Four estimates tested against bounds for atoms coupled to cavities on a graph of eight sites and 13 bonds

The bonds ⟨ij⟩ are 1–2, 2–3, 2–4, 2–5, 2–6, 2–7, 2–8, 3–6, 3–8, 4–6, 4–7, 5–7, 5–8. N bosonic excitations hop by −Σ t(bᵢ†bⱼ + bⱼ†bᵢ). On site 1 a two-level atom holds at most one, at energy δ, and elsewhere a cavity holds any number, at energy 0. On which side of the lowest eigenvalue E₀ do the usual estimates from three moments of a state φ fall?
  (a) N = 2; t = 3 on 2–3, 2–4, 2–5, 2–6, 2–7, 2–8 and 2 elsewhere; δ = 4; φ is built from a configuration of lowest energy
  (b) N = 2; t = 2; δ = −3; φ is built from a configuration of lowest energy

Bounds are rounded outwards (lower ones down, upper ones up), while estimates and Ritz values are rounded to the nearest. Percentages come from the rounded numbers as printed.

(a) Use the symmetric wavefunction ψ of the N positions, labelled by the sites' occupations. A hop from a site with n bosons then carries a factor n. No off-diagonal element is positive, so by Perron–Frobenius some ground state is nonnegative and has every symmetry. Up to the site permutations (3 6 4 7 5 8) and (3 4)(7 8), the amplitudes (with their weights) are ψ₁ on 11000000 (2), ψ₂ on 10100000 (12), ψ₃ on 02000000 (1), ψ₄ on 01100000 (12), ψ₅ on 00200000 (6), ψ₆ on 00110000 (12), ψ₇ on 00100100 (12), ψ₈ on 00100010 (6). The weight w counts the configurations that share an amplitude, times N!/Π nᵢ!. H is symmetric for the squared norm Σ wψ², and ⟨H⟩ = Σ wψ(Hψ)/Σ wψ². On the amplitudes, H acts as
  (Hψ)₁ = 4ψ₁ − 18ψ₂ − 2ψ₃
  (Hψ)₂ = −3ψ₁ − 2ψ₄
  (Hψ)₃ = −4ψ₁ − 36ψ₄
  (Hψ)₄ = −2ψ₂ − 3ψ₃ − 4ψ₄ − 3ψ₅ − 6ψ₆ − 6ψ₇ − 3ψ₈
  (Hψ)₅ = −6ψ₄ − 8ψ₇
  (Hψ)₆ = −6ψ₄ − 4ψ₇ − 4ψ₈
  (Hψ)₇ = −6ψ₄ − 4ψ₅ − 4ψ₆
  (Hψ)₈ = −6ψ₄ − 8ψ₆

φ = (0, 0, 1, 0, 0, 0, 0, 0) has Hφ = (−2, 0, 0, −3, 0, 0, 0, 0) and H²φ = (−8, 12, 116, 12, 18, 18, 18, 18). Its means of H, H² and H³ are 0, 116, −400, so its energy is η = 0, with variance σ² = 116 and third central moment κ = −400. In the span of φ and Hφ, the Ritz values are η + y ± √(y² + σ²) with y = κ/(2σ²), here −50/29 ± √(2500/841 + 116) ≈ −12.632, 9.183, and φ's squared overlap with the lower state is p = [1 + y/√(y² + σ²)]/2 ≈ 0.421.

For any positive ψ, the lowest level is a weighted average of the entry-by-entry ratios Hψ/ψ, as the overlap of ψ with that nonnegative ground state shows. So the least ratio is a lower bound (Barta), while ⟨H⟩ is an upper bound. ψ = (7, 4, 44, 23, 12, 12, 12, 12) gives Hψ = (−132, −67, −856, −448, −234, −234, −234, −234), with ratios of about −18.86, −16.75, −19.45, −19.48, −19.5, −19.5, −19.5, −19.5. The least gives E₀ ≥ −39/2 = −19.5, and ⟨H⟩ = (−1848 − 3216 − 37664 − 123648 − 16848 − 33696 − 33696 − 16848)/(98 + 192 + 1936 + 6348 + 864 + 1728 + 1728 + 864) ≤ −19.4406.

Hence −19.5 ≤ E₀ ≤ −19.4406, a gap of 0.31% of the trial energy's depth below the best unsymmetrized configuration (at 0). Numerically (uncertified) E₀ ≈ −19.4474, so the lower bound has 89% of the slack.

Set against that enclosure, the estimates from φ (with the Ritz values and p unrounded) are
  Weinstein, η − σ: −10.770, above E₀
  Temple, η − σ²/(β − η) with the upper Ritz value for β: −12.632, above E₀
  Davidson, which multiplies the lower Ritz value's gain on η by 2 − p: −19.946, below E₀
  connected moments, η − σ⁴/κ: 33.640, above E₀
Temple's formula has returned the lower Ritz value, an upper bound: it needs a β that is at most the second level. Weinstein's interval η ± σ always holds some level, but here not the lowest.

(b) Now
  (Hψ)₁ = −3ψ₁ − 12ψ₂ − 2ψ₃
  (Hψ)₂ = −2ψ₁ − 7ψ₂ − 2ψ₄
  (Hψ)₃ = −4ψ₁ − 24ψ₄
  (Hψ)₄ = −2ψ₂ − 2ψ₃ − 4ψ₄ − 2ψ₅ − 4ψ₆ − 4ψ₇ − 2ψ₈
  (Hψ)₅ = −4ψ₄ − 8ψ₇
  (Hψ)₆ = −4ψ₄ − 4ψ₇ − 4ψ₈
  (Hψ)₇ = −4ψ₄ − 4ψ₅ − 4ψ₆
  (Hψ)₈ = −4ψ₄ − 8ψ₆

φ = (1, 0, 0, 0, 0, 0, 0, 0) has Hφ = (−3, −2, −4, 0, 0, 0, 0, 0) and H²φ = (41, 20, 12, 12, 0, 0, 0, 0). Its means of H, H² and H³ are −6/2, 82/2, −774/2, so η = −3, with σ² = 32 and κ = −72. The Ritz values are −33/8 ± √(81/64 + 32) ≈ −9.893, 1.643, and p ≈ 0.402.

ψ = (24, 14, 57, 32, 18, 18, 18, 18) gives Hψ = (−354, −210, −864, −486, −272, −272, −272, −272), with ratios of about −14.75, −15, −15.16, −15.19, −15.11, −15.11, −15.11, −15.11. The least gives E₀ ≥ −243/16 = −15.1875, and ⟨H⟩ = (−16992 − 35280 − 49248 − 186624 − 29376 − 58752 − 58752 − 29376)/(1152 + 2352 + 3249 + 12288 + 1944 + 3888 + 3888 + 1944) ≤ −15.1245.

Hence −15.1875 ≤ E₀ ≤ −15.1245, a gap of 0.52% of the trial energy's depth below the best unsymmetrized configuration (at −3). Numerically E₀ ≈ −15.1257, so the lower bound has 98% of the slack.

Set against that enclosure, the estimates from φ (with the Ritz values and p unrounded) are
  Weinstein: −8.657, above E₀
  Temple: −9.893, above E₀
  Davidson: −14.011, above E₀
  connected moments: 11.222, above E₀